The monomer–dimer gas on the bilayer square lattice with two types of bond

The infinite bilayer square lattice has sites A and B in each cell (r₁,r₂). With a bare letter meaning cell 0, the bonds of type 1 are the translates of A–A(1,0), A–B and B–B(1,0); those of type 2 are the translates of A–A(0,1) and B–B(0,1). Dimers cover bonds, no two sharing a site, with activity 2z on type 1 and z on type 2, where z = 1. Bound the pressure p = lim (ln Z)/N per site.

Bounds are rounded outwards (lower ones down, upper ones up). Gaps and percentages come from the printed numbers.

By Heilmann–Lieb the matching polynomial's roots are real, with squares x ≤ 4×7 = 28, as a path continues along bonds of total weight at most 7. So p is the mean of g(x) = ½ ln(1 + x), whose derivatives alternate in sign. By Godsil, ⟨xᵏ⟩ counts closed walks of length 2k on the tree of self-avoiding paths, each outward step weighted by its activity over z.

From any site, the paths of 1, 2, … steps weigh 8, 50, 314, 1858, 11170, and the closed walks of 2, 4, … steps 8, 8² + 3×2×6 + 2×7 = 114, 8³ + 2×8×50 + 3×2×6² + 2×7² + 314 = 1940, then 36006 and 703548.
With four rings of 4 bonds per cell, of total weight 28, the mean first departs from that on the tree of all non-reversing paths at k = 4: 36118 − 8×28/2 = 36006.

For k = 0, 1, …, the moments mₖ = ⟨xᵏ⟩ begin 1, 8, 114, 1940, 36006, 703548, 14222484, 294517560. The means of (28 − x)xᵏ begin 20, 110, 1252, 18314, 304620, 5476860.

A Gauss, Radau or Lobatto rule replaces the spectrum by a few weighted nodes with the same moments up to order K, fixing none, one or both ends of x's range as nodes. The others are the roots of a polynomial that is orthogonal under the weight which vanishes at those ends. The rule integrates a Hermite interpolant of g, whose remainder has one sign, so rules with a node at 0 give lower bounds and the others upper bounds.
K = 1: Lobatto gives (5/7) g(0) + (2/7) g(28), so p ≥ 0.481.
   Gauss gives g(8), so p ≤ 1.099.
K = 2: Radau gives (25/57) g(0) + (32/57) g(57/4), so p ≥ 0.764.
   Radau gives (8/9) g(11/2) + (1/9) g(28) ≈ 0.832 + 0.187, so p ≤ 1.019.
K = 3: Lobatto gives 0.3691 g(0) + 0.5816 g(626/55) + 0.04931 g(28) ≈ 0 + 0.7317 + 0.0830, so p ≥ 0.814.
   Gauss, from the roots of 25x² − 514x + 1262, gives 0.65344 g(2.8504) + 0.346559 g(17.7096) ≈ 0.44048 + 0.50754, so p ≤ 0.949.
K = 4: Radau, from the roots of 631x² − 16722x + 85271, gives 0.2748 g(0) + 0.4892 g(6.891) + 0.2360 g(19.61) ≈ 0 + 0.505 + 0.357, so p ≥ 0.862.
   Radau, from the roots of 3235x² − 57140x + 111759, gives 0.5844 g(2.240) + 0.39324 g(15.423) + 0.02235 g(28) ≈ 0.3435 + 0.5503 + 0.0376, so p ≤ 0.932.
K = 5: Lobatto, from the roots of 111759x² − 2644768x + 11495411, gives 0.2451 g(0) + 0.4624 g(5.738) + 0.2821 g(17.93) + 0.01036 g(28) ≈ 0 + 0.441 + 0.415 + 0.017, so p ≥ 0.873.
   Gauss, from the roots of 23429x³ − 764948x² + 6128001x − 7272196, gives 0.4656 g(1.431) + 0.3646 g(10.44) + 0.1698 g(20.78) ≈ 0.207 + 0.444 + 0.262, so p ≤ 0.913.

Gaps are relative to the last row's midpoint, p ≈ 0.896, and some odd K are skipped.
K | p ≥ | p ≤ | gap/p
6 | 0.885 | 0.908 | 2.6%
7 | 0.888 | 0.902 | 1.6%
8 | 0.8927 | 0.9005 | 0.87%
10 | 0.8950 | 0.8979 | 0.32%
12 | 0.8959 | 0.8970 | 0.12%
These rules and 12 exact moments took 0.7 s. The Mayer series begins 4 − 57/2 + 970/3 − 18003/4 ≈ −4202, with growing terms. Over a range of z, K = 8 gives:
z | p ≥ | p ≤
1/4 | 0.45847 | 0.45870
1/2 | 0.6586 | 0.6604
1 | 0.8927 | 0.9005
2 | 1.151 | 1.174
4 | 1.425 | 1.475
10 | 1.801 | 1.901

The covered share of the sites is ρ = ⟨zx/(1 + zx)⟩. Its derivatives in x alternate too, and the rules without the top node are Padé approximants. These are the first few.
ρ ≤ 8z/(1 + 8z) ≤ 0.8889
ρ ≥ 32z/(4 + 57z) ≥ 0.5245
ρ ≤ (200z + 1262z²)/(25 + 514z + 1262z²) ≤ 0.8118
ρ ≥ (5048z + 61842z²)/(631 + 16722z + 85271z²) ≥ 0.6517
ρ ≤ (187432z + 3448678z² + 7272196z³)/(23429 + 764948z + 6128001z² + 7272196z³) ≤ 0.7689
K = 12 gives 0.7267 ≤ ρ ≤ 0.7323. The Bethe approximation, which ignores rings, gives p ≈ 0.8938, and that lies 0.23% of p below the lower bound.